Three protons and five neutrons in the 0f7/2 shell with a delta force: bounds on the lowest I = 4, T = 1 level

Three protons and five neutrons occupy one j = 7/2 orbit, a finite basis of 16 states, as in the simplest model of ⁴⁸V on a ⁴⁰Ca core. In MeV,
H = −2 n₀ − 0.52 n₁ − 0.48 n₂ − 0.25 n₃ − 0.23 n₄ − 0.23 n₅ − 0.12 n₆ − 0.41 n₇,
where n_J counts the pairs of angular momentum J = 0, …, 7 (isospin 1 for even J, 0 for odd). The pair energies are those of an attractive contact force whose spin-triplet strength is 0.5 times its singlet strength, scaled and rounded. Bound E, the lowest of the 20 levels with total spin I = 4 and isospin T = 1.

Bounds are rounded outwards (lower ones down, upper ones up), and the certificate's collected terms down. Gaps and percentages come from the printed numbers.

⟨H⟩ depends only on the mean n_J ≥ 0, so minimizing it under any conditions that every state obeys bounds E from below. There are 8·7/2 = 28 pairs, so E ≥ 28·(−2) = −56. Written as a sum over pairs, T² fixes Y = n₀ + n₂ + n₄ + n₆ at T(T + 1)/2 + 3·8·6/8 = 19. Likewise I² fixes X = 2 n₁ + 6 n₂ + 12 n₃ + 20 n₄ + 30 n₅ + 42 n₆ + 56 n₇ at I(I + 1) + 8·6·j(j + 1) = 20 + 756 = 776. These sum rules give −29.52, at n₀ = 263/21, n₆ = 136/21 and n₇ = 9.

The square of the rank-k multipole operator (k = 2, …, 7) can't be negative. Recoupled into pairs, it is G_k = 8 + 2 Σ R_k(J) n_J ≥ 0, with R_k(J) = −8(−1)^J{7/2 7/2 J; 7/2 7/2 k} (a 6j symbol). The isovector one (k ≥ 1) is G′_k = 24 + 2 (Σ_(J even) − 3 Σ_(J odd)) R_k(J) n_J ≥ 0. The SO(5) quasi-spin Casimir gives n₀ = [(8 − v)(14 − v)/4 + t(t + 1) − 2]/8 at seniority v and reduced isospin t. State counting allows (v, t) = (2, 1), (4, 2), (4, 1), (6, 1) and (6, 0), with n₀ = 9/4, 7/4, 5/4, 1/2 and 1/4, so 1/4 ≤ n₀ ≤ 9/4.

Of these 15 inequalities the minimum violates eight. Each step imposes the violated one that raises the bound most. Only the closest runners-up are named, and bounds come from the unrounded minima.
1. Imposing n₀ ≤ 9/4 gives E ≥ −14.52, at n₀ = 9/4, n₂ = 863/72, n₆ = 343/72 and n₇ = 9. In its place, G₇ (which was −17) would give −19.96, G₅ (which was −18) would give −21.31 and G₃ (which was −20) would give −22.30.
2. G′₁ = 24 − (126 n₀ − 354 n₁ + 102 n₂ − 234 n₃ + 46 n₄ − 18 n₅ − 42 n₆ + 294 n₇)/63 is −38.7 there. Imposing G′₁ ≥ 0 gives E ≥ −13.31, at n₀ = 9/4, n₁ ≈ 2.824, n₂ = 31/4, n₆ = 9 and n₇ ≈ 6.176. In its place, G₇ (which was −7.7) would give −13.40.
3. G₃ = 8 − (462 n₀ + 286 n₁ + 22 n₂ − 186 n₃ − 202 n₄ + 6 n₅ + 238 n₆ − 98 n₇)/231 is −7.39 there. Imposing G₃ ≥ 0 gives E ≥ −12.70, at n₀ = 9/4, n₁ ≈ 2.82, n₂ ≈ 4.36, n₄ ≈ 5.54, n₆ ≈ 6.85 and n₇ ≈ 6.18. In its place, G′₇ (which was −0.96) would give −13.21.
4. G′₂ = 24 + (210 n₀ − 510 n₁ + 98 n₂ − 30 n₃ − 70 n₄ + 330 n₅ − 70 n₆ − 294 n₇)/105 is −6.69 there. Imposing G′₂ ≥ 0 gives E ≥ −12.57, at n₀ = 9/4, n₁ ≈ 1.83, n₂ ≈ 5.34, n₃ ≈ 1.23, n₄ ≈ 3.95, n₆ ≈ 7.47 and n₇ ≈ 5.95.
Now all 15 hold. For a certificate, subtract the conditions with rounded multipliers, collect terms, and give all 28 pairs the lowest coefficient:
H ≥ H − 1.276 (9/4 − n₀) − 0.05932 G′₁ − 0.09679 G₃ − 0.01949 G′₂ − 0.2074 (Y − 19) − 0.009614 (X − 776)
≥ 5.8643 − 0.6582 n₀ − 0.6581 n₁ − 0.6581 n₂ − 0.6581 n₃ − 0.6581 n₄ − 0.5942 n₅ − 0.6581 n₆ − 0.6581 n₇
≥ 5.8643 − 28·0.6582 ≥ −12.57.
Leaving out one group at a time, the linear program falls to −13.70 without seniority, to −13.22 without the G′_k and to −13.21 without the odd-rank G_k, and can spare the even-rank G_k.

Trial states in this sector bound E from above. One of greatest G₂, with n_J ≈ 1.49, 1.20, 4.87, 1.69, 4.92, 1.58, 7.72, 4.54, gives E ≤ −10.64. The best I = 4, T = 1 vector in 186 determinants (10 ms), with n_J ≈ 2.21, 0.82, 3.16, 1.94, 6.02, 2.21, 7.61, 4.03, gives E ≤ −11.30. The best vector's excess of 1.27 MeV over −12.57 comes from the certificate's terms (multiplier times value in the unrounded state), led by 0.05932·8.73 for G′₁ (41%), 0.09679·2.91 for G₃ (22%), 0.01949·13.4 for G′₂ (21%), 0.064·2.21 for n₅ (11%) and 1.276·0.0412 for (9/4 − n₀) (4%). The other 1% is rounding and smaller terms.

For O of the form a†a†a† (T1) or a†a†a (T2), the three-body terms of O†O + OO† ≥ 0 cancel, which leaves 37 matrix conditions on the n_J, of size ≤ 8. Step 4 violates 17, above all T2 at rank 3/2 and isospin 1/2. That one implies −5 n₀ − 74 n₁ + 41 n₂ + 13 n₃ + 30 n₄ + 159 n₅ − 35 n₆ − 30 n₇ ≥ 0, where step 4 has −233, and this cut alone gives −12.40. With all 37, a minimum (uncertified) has n_J ≈ 2.25, 1.37, 4.39, 1.31, 4.77, 1.41, 7.58, 4.91.
conditions | E ≥ | gap | time
sum rules | −29.52 | 639% | <1 ms
linear program | −12.57 | 45% | 1 ms
+ T1 | −12.20 | 32% | 20 ms
+ T2 | −12.00 | 25% | 40 ms
Gaps to the upper bound are shares of the 2.85 MeV of binding below −8.45, the mean energy of all T = 1 states. So −12.00 ≤ E ≤ −11.30 MeV, with the lower bound from the T2 row, whose own certificate isn't printed.

Adding ⟨H⟩ ≤ −11.3 and extremizing each n_J encloses its mean in the true lowest state.
J | linear program | + T1, T2
0 | 1.26 to 2.25 | 1.73 to 2.25
1 | 0.00 to 2.91 | 0.37 to 1.81
2 | 2.04 to 7.95 | 2.53 to 5.45
3 | 0.00 to 4.27 | 0.53 to 3.13
4 | 1.32 to 8.82 | 4.14 to 7.32
5 | 0.00 to 5.50 | 0.99 to 4.08
6 | 5.57 to 9.79 | 6.51 to 8.67
7 | 2.93 to 5.98 | 3.41 to 5.02
An average state of this isospin has n₀ = 19/28, so the lowest one has at least 2.5 times as many J = 0 pairs.